Beyond T2 with three-electron density matrices: H₃Te⁺ with Te–H at 2.4 Å, (8e, 7o)

The model geometry is C3v, with these bond lengths in Å: each Te–H 1.67. Angle: H1–Te–H2 91°. From there Te–H1, Te–H2 and Te–H3 are set to 2.4 Å, the pieces moving rigidly. H is the Coulomb Hamiltonian of 8 electrons in the 7 natural orbitals of a ¹A′ CASSCF/def2-SVP (core potential on Te) solution, with 9 inner orbitals (6 a′, 3 a″) kept full. This finite model is defined by its integrals in double precision, and its lower bounds say nothing about the continuum.

Orbitals (Cs labels; main atomic weights):
1 (a′): Te 5s
2 (a′): σ(Te–H); Te 5p 61%, H 1s 38%
3 (a′): σ(Te–H1); Te 5p 56%, H1 1s 29%
4 (a″): σ(Te–H2, Te–H3); Te 5p 56%, H2/H3 1s 43%
5 (a′): σ*(Te–H1); Te 5p 42%, H1 1s 37%
6 (a″): σ*(Te–H2, Te–H3); H2/H3 1s 56%, Te 5p 42%
7 (a′): σ*(Te–H); H 1s 59%, Te 5p 37%

The determinant Φ with occupations |2222000⟩ lies at −268.1724 hartree. E is H's lowest singlet eigenvalue, in millihartree (mEh) from there, and −E will be called the correlation energy. How much of the gap that the two-electron conditions leave do the four three-electron conditions close, and which of them matter?

Energy bounds are rounded outwards (lower ones down, upper ones up). The gaps and percentages that follow come from the printed numbers, except the last sentence's shares, which are rounded to add up to 100%.

⟨H⟩ is linear in the one- and two-electron density matrices (the moments), so its minimum under conditions that every state obeys is a lower bound, here certified in interval arithmetic. The minimizing moments are called the optimum. With annihilators a, occupations n = a†a and their total N, ⟨B†B⟩ ≥ 0 for any linear combination B of monomials aa (D), a†a† (Q) or a†a (G). For aaa (T1) or a†aa (T2), the three-electron terms cancel in ⟨B†B + BB†⟩ ≥ 0. The moments are spin-invariant, and obey the sum rules ⟨X(N − 8)⟩ = ⟨XS_z⟩ = 0 for X = 1 or a†a.

Full CI (260 ¹A′ functions) gives a state Ψ with the leading weights |2222000⟩ 0.721, |2112101⟩ 0.042, |2121011⟩ 0.042, |2202200⟩ 0.033, |2220020⟩ 0.033, |2211110⟩ 0.022. Ψ proves E ≤ −149.6271 and is numerically exact, so a lower bound's gap to that is its own slack. With two-electron moments alone:
conditions | E ≥ | gap | gap over −E | seconds
DQG | −156.94 | 7.3129 | 4.9% | 0.2
DQG+T1 | −152.26 | 2.6329 | 1.8% | 0.5
DQG+T1+T2 | −149.829 | 0.2019 | 0.13% | 2.6

T1 and T2 each ask only that a sum of two squares be positive. With three-electron moments as further unknowns, each square can be held positive alone: ⟨B†B⟩ ≥ 0 for B of type aaa (D3) and a†a†a† (Q3), which add up to T1, and a†aa (E3) and a†a†a (F3), which add up to T2. The sum rules, now also with X = a†a†aa, tie the 56 electron triples to the 28 pairs. The unknowns grow from 365 to 3,903, and the new conditions are matrices of these sizes, by spatial symmetry.
operators | a′ | a″
D3, Q3, spin 1/2 | 60 | 52
D3, Q3, spin 3/2 | 15 | 20
E3, F3, spin 1/2 | 185 | 158
E3, F3, spin 3/2 | 75 | 72

Each line below adds some of them to DQG+T1+T2. An eigenvalue is the least value of a condition's mean square over B with coefficients of norm 1, and the last column has those below −10⁻⁵ of the conditions left out, at the optimum found. That optimum is uncertified. Its three-electron moments do not enter ⟨H⟩ and need not be unique, so one violated inequality can sometimes be mended at no cost, even where the whole condition cannot.
added | E ≥ | gap over −E | share of the DQG+T1+T2 gap closed | seconds | eigenvalues
D3 and Q3 | −149.8133 | 0.12% | 7.8% | 69 | E3 −0.012, F3 −0.012
E3 | −149.7364 | 0.073% | 46% | 69 | D3 −0.00001, Q3 −0.00097, F3 −0.0013
F3 | −149.6968 | 0.047% | 65% | 72 | D3 −0.0017, Q3 −0.00003, E3 −0.0022
E3 and F3 | −149.6592 | 0.021% | 84% | 80 | D3 −0.00001, Q3 −0.00001
all four | −149.6575 | 0.020% | 85% | 85 | –

With D3 and Q3, the optimum violates F3, for example on orbitals 2 [σ(Te–H)], 3 [σ(Te–H1)], 4 [σ(Te–H2, Te–H3)], 5 [σ*(Te–H1)] and 7 [σ*(Te–H)]. Take B₁ = a†₄↑a†₅↑a₃↓, B₂ = a†₄↑a†₇↑a₂↓, B₃ = a†₃↑a†₄↑a₅↓ and B₄ = a†₂↑a†₄↑a₇↓.
rounded mean of | Ψ | optimum
B₁†B₁ = n₃↓(1−n₄↑)(1−n₅↑) = n₃↓ − n₃↓n₄↑ − n₃↓n₅↑ + n₃↓n₄↑n₅↑ | 0.0688 | 0.0701
B₂†B₂ = n₂↓(1−n₄↑)(1−n₇↑) | 0.0540 | 0.0548
B₃†B₃ = (1−n₃↑)(1−n₄↑)n₅↓ | 0.0084 | 0.0073
B₄†B₄ = (1−n₂↑)(1−n₄↑)n₇↓ | 0.0078 | 0.0067
B₁†B₂ = −(1−n₄↑)a†₃↓a†₇↑a₅↑a₂↓ | 0.0126 | 0.0106
B₁†B₃ = (1−n₄↑)a†₃↑a†₃↓a₅↓a₅↑ | −0.0200 | −0.0201
B₁†B₄ = (1−n₄↑)a†₂↑a†₃↓a₇↓a₅↑ | −0.0120 | −0.0117
B₂†B₃ = (1−n₄↑)a†₂↓a†₃↑a₇↑a₅↓ | −0.0122 | −0.0121
B₂†B₄ = (1−n₄↑)a†₂↑a†₂↓a₇↓a₇↑ | −0.0160 | −0.0160
B₃†B₄ = −(1−n₄↑)a†₂↑a†₅↓a₇↓a₃↑ | 0.0049 | 0.0011
For B = B₁ + B₂ + 2B₃ + 2B₄, the last column gives ⟨B†B⟩ = 0.0701 + 0.0548 + 4×0.0073 + 4×0.0067 + 2×0.0106 − 4×0.0201 − 4×0.0117 − 4×0.0121 − 4×0.0160 + 8×0.0011 = −0.0287, against 0.0112 in Ψ. T2 lets this pass, because the optimum's ⟨BB†⟩ is about 4.8, which makes up for it. Imposing this 4×4 block alone gains next to nothing.

With E3, the optimum violates F3, for example on orbitals 1 [Te 5s], 2 [σ(Te–H)], 3 [σ(Te–H1)] and 4 [σ(Te–H2, Te–H3)]. Take B₁ = a†₃↑a†₃↓a₂↓, B₂ = a†₄↑a†₄↓a₂↓ and B₃ = a†₁↑a†₁↓a₂↓.
rounded mean of | Ψ | optimum
B₁†B₁ = n₂↓(1−n₃↑)(1−n₃↓) = n₂↓ − n₂↓n₃↑ − n₂↓n₃↓ + n₂↓n₃↑n₃↓ | 0.05041 | 0.05057
B₂†B₂ = n₂↓(1−n₄↑)(1−n₄↓) | 0.05041 | 0.05057
B₃†B₃ = (1−n₁↑)(1−n₁↓)n₂↓ | 0.00084 | 0.00083
B₁†B₂ = n₂↓a†₄↑a†₄↓a₃↓a₃↑ | 0.01340 | 0.01322
B₁†B₃ = n₂↓a†₁↑a†₁↓a₃↓a₃↑ | 0.00504 | 0.00551
B₂†B₃ = n₂↓a†₁↑a†₁↓a₄↓a₄↑ | 0.00504 | 0.00551
For B = B₁ + B₂ − 10B₃, the last column gives ⟨B†B⟩ = 0.05057 + 0.05057 + 100×0.00083 + 2×0.01322 − 20×0.00551 − 20×0.00551 = −0.00982, against 0.01002 in Ψ. T2 lets this pass, because the optimum's ⟨BB†⟩ is about 9.9, which makes up for it. Imposing this 3×3 block alone gains next to nothing.

The optima can be compared with Ψ. In this selection, n with no arrow counts both spins, and S is an orbital's spin.
rounded mean of | Ψ | all four | DQG+T1+T2 | DQG
n₁ | 1.997 | 1.997 | 1.997 | 1.990
n₂ | 1.803 | 1.803 | 1.803 | 1.792
n₃, n₄ | 1.791 | 1.791 | 1.790 | 1.779
n₅, n₆ | 0.210 | 0.210 | 0.211 | 0.229
n₇ | 0.197 | 0.198 | 0.198 | 0.201
a†₅↑a†₅↓a₃↓a₃↑ | −0.192 | −0.192 | −0.192 | −0.220
a†₇↑a†₇↓a₂↓a₂↑ | −0.145 | −0.146 | −0.145 | −0.175
a†₇↑a†₇↓a₃↓a₃↑ | −0.072 | −0.072 | −0.073 | −0.075
S₅·S₇ | −0.042 | −0.042 | −0.043 | −0.042
S₂·S₃ | −0.042 | −0.042 | −0.043 | −0.038

So −149.6575 ≤ E ≤ −149.6271. The three-electron conditions divide the gap by about 0.2019/0.0304 = 6.6, for 33 times the run time. What is left is the sum of the certificate's squares in Ψ. In the one found, before rounding, F3 holds 49%, E3 holds 42%, D3 holds 5% and Q3 holds 4%.